Weighted cluster bounds for the Hubbard model on the strained honeycomb lattice at n = 1

Spin-½ electrons move on an infinite two-dimensional lattice with sites A and B in each cell. Each cell's bonds, with the far end's cell offset in brackets, are of two types:
  α (zigzag chains): B–A(1,0), B–A(0,1), with t = 1
  β (between chains): A–B, with t = 2
Each site has three bonds.

  H = −Σ_bonds t T_ij + Σ_sites (U/2) q_i²,

with T_ij = Σ_σ (c†_iσ c_jσ + h.c.) and q_i = n_i − 1. Here U = 1. There is n = 1 electron per site, and e is the ground-state energy per site. How well do clusters of 2 to 8 sites, and stars, bound e from below?

Bounds are rounded outwards (lower ones down, upper ones up), and levels are rounded down unless marked “about”. Unless stated otherwise, gaps and percentages come from the printed numbers.

Single bonds. Sharing each site's terms equally among its bonds writes H as a sum of two-site operators h.
  α, 2 per cell: h = −T_12 + (1/6)(q_1² + q_2²). Its covalent and even ionic singlets form [[0, −2], [−2, 1/3]]. With N = 0 to 4 electrons the lowest levels are 1/3, −5/6, 1/6 − (1/6)√145 ≥ −1.8403, −5/6 and 1/3.
  β, 1 per cell: h = −2 T_12 + (1/6)(q_1² + q_2²). Its covalent and even ionic singlets form [[0, −4], [−4, 1/3]]. The levels are 1/3, −11/6, 1/6 − (1/6)√577 ≥ −3.8369, −11/6 and 1/3.
The minima add, so e ≥ [2 × (−1.8403) − 3.8369]/2 ≥ −3.7588.

Stars. Give each site its own terms and half of each of its bonds. Its neighbours then enter through a single orbital 2, with hopping ½√(Σt²).
  Σt² = 2 × 1² + 2², so h = −√1.5 T_12 + 0.5 q_1², with lowest levels 0.5, −1, 0.25 − 0.25√97 ≥ −2.2123, −1 and 0.5 for N = 0 to 4.
So e ≥ 2 × (−2.2123)/2 = −2.2123.

Upper bounds come from trial states. Uncorrelated sites, filled at random so as to minimize just the on-site terms, have energy 0. A Hartree–Fock state with no appreciable local spins and about equal densities on all sites gives e ≤ −2.0158. Separate strips holding 8/9 of the bonds, in matrix-product states of bond dimension 120, give e ≤ −1.9701. A gap is the distance from a lower bound to −2.0158, relative to the energy 2.0158 gained over the uncorrelated sites.

Anderson's clusters. Averaging a ground state over the lattice's symmetries keeps its energy and gives equivalent terms equal means. All sites are equivalent. So if a cluster operator h has the same total coefficient, for each type of term, as one cell of H, then 2e = ⟨h⟩, which is at least the lowest level λ of h over all sectors of particle number and Sᶻ. Particle–hole symmetry makes a chemical potential unnecessary. A cluster's means refer to the lowest state of h, or to a mixture if there are several. The table gives the lower bound on e when each total is shared equally, and when the shares are optimized. Sites are named by position, so B10 is site B of cell (1,0).
row | sites | shape | bonds | largest sector | equal weights | optimized | gap | seconds
(a) | A00 B00 A01 | path | 1α 1β | 9 | −2.6267 | −2.5895 | 28% | <0.1
(b) | A00 B00 A01 B01 | path | 1α 2β | 36 | −2.5929 | −2.5868 | 28% | <0.1
(c) | A00 B00 A01 A10 | star | 2α 1β | 36 | −2.2978 | −2.2123 | 9.7% | <0.1
(d) | A01 B01 A10 B10 A11 | path | 2α 2β | 100 | −2.5070 | −2.4936 | 24% | <0.1
(e) | A00 B00 A01 B01 A10 | tree | 2α 2β | 100 | −2.3972 | −2.2123 | 9.7% | 0.3
(f) | B00 A01 B01 A10 B10 A11 | 6-ring | 4α 2β | 400 | −2.4918 | −2.4906 | 24% | 0.1
(g) | A01 B01 A02 B10 A11 B11 | tree | 3α 2β | 400 | −2.3005 | −2.2101 | 9.6% | 0.2
(h) | A00 B00 A01 B01 A10 B10 A11 | 6-ring, one dangling site | 4α 3β | 1225 | −2.3132 | −2.2121 | 9.7% | 1
(i) | A01 B01 A02 B02 B10 A11 B11 | tree | 3α 3β | 1225 | −2.3320 | −2.2100 | 9.6% | 1
(j) | A00 B00 A01 B01 A10 B10 A11 B11 | 6-ring, two dangling sites | 4α 4β | 4900 | −2.2427 | −2.2120 | 9.7% | 3
(k) | A01 B01 A02 A10 B10 A11 B11 A20 | tree | 4α 3β | 4900 | −2.2841 | −2.2014 | 9.2% | 7
With equal weights (d), (e), (f), (g), (h) and (i) each lose to some smaller cluster. Optimized, (c) with 4 sites beats every equal-weight row. At equal size, optimized (g) beats (f), (i) beats (h) and (k) beats (j) despite having fewer bonds.

Number the sites as listed, from 1. Row (a) has bonds α 23, β 12. Its optimized weights round to
  h = −2 T_23 − 2 T_12 + q_2².
With 0, 1, 2, … electrons the lowest levels are about 1.00, −2.37, −5.179, −5.179, −5.179, −2.37, 1.00. The proved minimum gives e ≥ −5.1790/2 = −2.5895.

Row (b) has bonds α 23, β 12 34. Its optimized weights round to
  h = −2 T_23 − 2(T_12 + T_34)/2 + 0.12(q_1² + q_4²)/2 + 0.88(q_2² + q_3²)/2.
The levels are about 1.00, −1.80, −4.29, −4.76, −5.173, −4.76, −4.29, −1.80, 1.00. The proved minimum gives e ≥ −5.1735/2 ≥ −2.5868.

Row (c) has bonds α 23 24, β 12. Its optimized weights round to
  h = −2(T_23 + T_24)/2 − 2 T_12 + q_2².
The levels are about 1.00, −2.00, −4.424, −4.424, −4.424, −4.424, −4.424, −2.00, 1.00. The proved minimum gives e ≥ −4.4245/2 ≥ −2.2123.

Row (g) has bonds α 23 25 45, β 12 56. In its certificate, h is the sum over rows of the coefficient times the average of the operators.
operators | equal share | mean at equal shares (uncertified) | optimized coefficient, rounded
T_ij on α bonds, total −2:
  T_23, T_45 | 2/3 | 1.03 | −1
  T_25 | 1/3 | 0.54 | −1
q_i², total 1:
  q_1², q_6² | 1/3 | 0.42 | 0.17
  q_2², q_5² | 1/3 | 0.47 | 0.84
  q_3², q_4² | 1/3 | 0.22 | −0.01
The terms that leave no choice add −2(T_12 + T_56)/2.
The levels are about 1.00, −1.05, −2.89, −3.68, −4.420, −4.420, −4.420, −4.420, −4.420, −3.68, −2.89, −1.05, 1.00. The proved minimum gives e ≥ −4.4203/2 ≥ −2.2102. A separate certificate, not shown, has less rounded coefficients, and its own minimum over all particle numbers gives −2.2101. Equal weights let ⟨T_23⟩ exceed ⟨T_25⟩ by 0.49, and the optimum brings both to about 0.81.

Reweighting (g) gains 0.0904, or 32% of its gap at equal weights. By the unrounded bounds of separate runs, reweighting only q_i² gives 50% of that gain and only T_ij gives 40%.

The gap 0.1943 of (g) splits among the terms of H by the difference of their uncertified means:
term | coefficient per site | mean in the bound | in the best trial state | part of the gap
T_ij on α bonds | −1 | 0.812 | 0.582 | 0.230
T_ij on β bonds | −1 | 1.627 | 1.684 | −0.057
q_i² | 0.5 | 0.458 | 0.500 | 0.021

Result: −2.2014 ≤ e ≤ −2.0158, a gap of 9.2%. The lower bound comes from row (k), by a separate certificate that is not shown.